Conserved strings in an Ising model with transverse fields on some sites on a graph of six sites and eight bonds

Each site has a spin ½ with Pauli matrices X, Y, Z, and a string is a product of these. Find the lowest eigenvalue E₀, and the next, of
  (a) H = Z₁Z₂ + Z₂Z₃ + Z₂Z₄ − 2Z₃Z₅ − 2Z₃Z₆ − 2Z₄Z₅ − 2Z₄Z₆ − 2Z₅Z₆ − 3X₂
  (b) H = −2Z₁Z₂ − 2Z₂Z₃ − 2Z₂Z₄ − 2Z₃Z₅ − 2Z₃Z₆ − 2Z₄Z₅ − 2Z₄Z₆ − 2Z₅Z₆ − 3X₅
  (c) H = −Z₁Z₂ − Z₂Z₃ − 3Z₂Z₄ − 3Z₃Z₅ − Z₃Z₆ − 3Z₄Z₅ − 3Z₄Z₆ − Z₅Z₆ − X₂

Lower bounds are rounded down. Percentages come from the rounded numbers as printed.

(a) A sum Σ aP of mutually anticommuting strings squares to Σ a², so it is at least −√(Σ a²). Splitting the terms into such groups,
  −3X₂ + Z₁Z₂ ≥ −√(9 + 1) = −√10
  Z₂Z₃ + Z₂Z₄ − 2Z₃Z₅ − 2Z₄Z₅ − 2Z₃Z₆ − 2Z₄Z₆ − 2Z₅Z₆ ≥ −12 (term by term)
and E₀ ≥ −12 − √10 ≥ −15.1623.

The independent strings q₁ = Z₁Z₃, q₂ = Z₁Z₄, q₃ = Z₃Z₅ and q₄ = Z₃Z₆ commute with each other and with every term, so each can be set to ±1. Since Z₂Z₃ = q₁·Z₁Z₂, Z₂Z₄ = q₂·Z₁Z₂, Z₃Z₅ = q₃, Z₃Z₆ = q₄, Z₄Z₅ = q₁q₂q₃, Z₄Z₆ = q₁q₂q₄, Z₅Z₆ = q₃q₄,
  H = −2q₃ − 2q₄ − 2q₁q₂q₃ − 2q₁q₂q₄ − 2q₃q₄ + (1 + q₁ + q₂)Z₁Z₂ − 3X₂.
Here Z₁Z₂ and X₂ anticommute. In a sector their sum is traceless, and gives a square root with either sign.

Each row is a sector. Its lowest level is the constant, if any, minus the length of each vector of coefficients.
q₁ q₂ q₃ q₄ | constant | coefficients of Z₁Z₂, X₂ | lowest level
+ + + + | −10 | (3, −3) | −10 − 3√2 ≈ −14.243
+ + + − | 2 | (3, −3) | 2 − 3√2 ≈ −2.243
+ + − + | 2 | (3, −3) | 2 − 3√2 ≈ −2.243
+ + − − | 6 | (3, −3) | 6 − 3√2 ≈ 1.757
+ − + + | −2 | (1, −3) | −2 − √10 ≈ −5.162
+ − + − | 2 | (1, −3) | 2 − √10 ≈ −1.162
+ − − + | 2 | (1, −3) | 2 − √10 ≈ −1.162
+ − − − | −2 | (1, −3) | −2 − √10 ≈ −5.162
− + + + | −2 | (1, −3) | −2 − √10 ≈ −5.162
− + + − | 2 | (1, −3) | 2 − √10 ≈ −1.162
− + − + | 2 | (1, −3) | 2 − √10 ≈ −1.162
− + − − | −2 | (1, −3) | −2 − √10 ≈ −5.162
− − + + | −10 | (−1, −3) | −10 − √10 ≈ −13.162
− − + − | 2 | (−1, −3) | 2 − √10 ≈ −1.162
− − − + | 2 | (−1, −3) | 2 − √10 ≈ −1.162
− − − − | 6 | (−1, −3) | 6 − √10 ≈ 2.838

Each choice of the q's and of the roots' signs holds two states. So E₀ = −10 − 3√2 ≈ −14.2426, with two states. The next level is −10 − √10, and the gap is 3√2 − √10 ≈ 1.0804. The first bound was 6.5% too low.

(b) Grouping the terms,
  −3X₅ − 2Z₃Z₅ ≥ −√(9 + 4) = −√13
  −2Z₁Z₂ − 2Z₂Z₃ − 2Z₂Z₄ − 2Z₄Z₅ − 2Z₃Z₆ − 2Z₄Z₆ − 2Z₅Z₆ ≥ −14 (term by term)
and E₀ ≥ −14 − √13 ≥ −17.6056.

The independent strings q₁ = Z₁Z₂, q₂ = Z₂Z₃, q₃ = Z₂Z₄ and q₄ = Z₃Z₆ commute with each other and with every term, so each can be set to ±1. Since Z₄Z₅ = q₂q₃·Z₃Z₅, Z₅Z₆ = q₄·Z₃Z₅, Z₁Z₂ = q₁, Z₂Z₃ = q₂, Z₂Z₄ = q₃, Z₃Z₆ = q₄, Z₄Z₆ = q₂q₃q₄,
  H = −2q₁ − 2q₂ − 2q₃ − 2q₄ − 2q₂q₃q₄ + (−2 − 2q₂q₃ − 2q₄)Z₃Z₅ − 3X₅.
Here Z₃Z₅ and X₅ anticommute. In a sector their sum is traceless, and gives a square root with either sign.

q₁ q₂ q₃ q₄ | constant | coefficients of Z₃Z₅, X₅ | lowest level
+ + + + | −10 | (−6, −3) | −10 − 3√5 ≈ −16.708
+ + + − | −2 | (−2, −3) | −2 − √13 ≈ −5.606
+ + − + | −2 | (−2, −3) | −2 − √13 ≈ −5.606
+ + − − | −2 | (2, −3) | −2 − √13 ≈ −5.606
+ − + + | −2 | (−2, −3) | −2 − √13 ≈ −5.606
+ − + − | −2 | (2, −3) | −2 − √13 ≈ −5.606
+ − − + | −2 | (−6, −3) | −2 − 3√5 ≈ −8.708
+ − − − | 6 | (−2, −3) | 6 − √13 ≈ 2.394
− + + + | −6 | (−6, −3) | −6 − 3√5 ≈ −12.708
− + + − | 2 | (−2, −3) | 2 − √13 ≈ −1.606
− + − + | 2 | (−2, −3) | 2 − √13 ≈ −1.606
− + − − | 2 | (2, −3) | 2 − √13 ≈ −1.606
− − + + | 2 | (−2, −3) | 2 − √13 ≈ −1.606
− − + − | 2 | (2, −3) | 2 − √13 ≈ −1.606
− − − + | 2 | (−6, −3) | 2 − 3√5 ≈ −4.708
− − − − | 10 | (−2, −3) | 10 − √13 ≈ 6.394

Each choice of the q's and of the roots' signs holds two states. So E₀ = −10 − 3√5 ≈ −16.7082, with two states. The next level is −6 − 3√5, and the gap is 4. The first bound was 5.4% too low.

(c) Grouping the terms,
  −X₂ − 3Z₂Z₄ ≥ −√(1 + 9) = −√10
  −Z₁Z₂ − Z₂Z₃ − 3Z₃Z₅ − 3Z₄Z₅ − Z₃Z₆ − 3Z₄Z₆ − Z₅Z₆ ≥ −13 (term by term)
and E₀ ≥ −13 − √10 ≥ −16.1623.

The independent strings q₁ = Z₁Z₃, q₂ = Z₁Z₄, q₃ = Z₃Z₅ and q₄ = Z₃Z₆ commute with each other and with every term, so each can be set to ±1. Since Z₂Z₃ = q₁·Z₁Z₂, Z₂Z₄ = q₂·Z₁Z₂, Z₃Z₅ = q₃, Z₃Z₆ = q₄, Z₄Z₅ = q₁q₂q₃, Z₄Z₆ = q₁q₂q₄, Z₅Z₆ = q₃q₄,
  H = −3q₃ − q₄ − 3q₁q₂q₃ − 3q₁q₂q₄ − q₃q₄ + (−1 − q₁ − 3q₂)Z₁Z₂ − X₂.
Here Z₁Z₂ and X₂ anticommute. In a sector their sum is traceless, and gives a square root with either sign.

q₁ q₂ q₃ q₄ | constant | coefficients of Z₁Z₂, X₂ | lowest level
+ + + + | −11 | (−5, −1) | −11 − √26 ≈ −16.099
+ + + − | −1 | (−5, −1) | −1 − √26 ≈ −6.099
+ + − + | 3 | (−5, −1) | 3 − √26 ≈ −2.099
+ + − − | 9 | (−5, −1) | 9 − √26 ≈ 3.901
+ − + + | 1 | (1, −1) | 1 − √2 ≈ −0.414
+ − + − | −1 | (1, −1) | −1 − √2 ≈ −2.414
+ − − + | 3 | (1, −1) | 3 − √2 ≈ 1.586
+ − − − | −3 | (1, −1) | −3 − √2 ≈ −4.414
− + + + | 1 | (−3, −1) | 1 − √10 ≈ −2.162
− + + − | −1 | (−3, −1) | −1 − √10 ≈ −4.162
− + − + | 3 | (−3, −1) | 3 − √10 ≈ −0.162
− + − − | −3 | (−3, −1) | −3 − √10 ≈ −6.162
− − + + | −11 | (3, −1) | −11 − √10 ≈ −14.162
− − + − | −1 | (3, −1) | −1 − √10 ≈ −4.162
− − − + | 3 | (3, −1) | 3 − √10 ≈ −0.162
− − − − | 9 | (3, −1) | 9 − √10 ≈ 5.838

Each choice of the q's and of the roots' signs holds two states. So E₀ = −11 − √26 ≈ −16.0990, with two states. The next level is −11 − √10, and the gap is −√10 + √26 ≈ 1.9367. The first bound was 0.39% too low.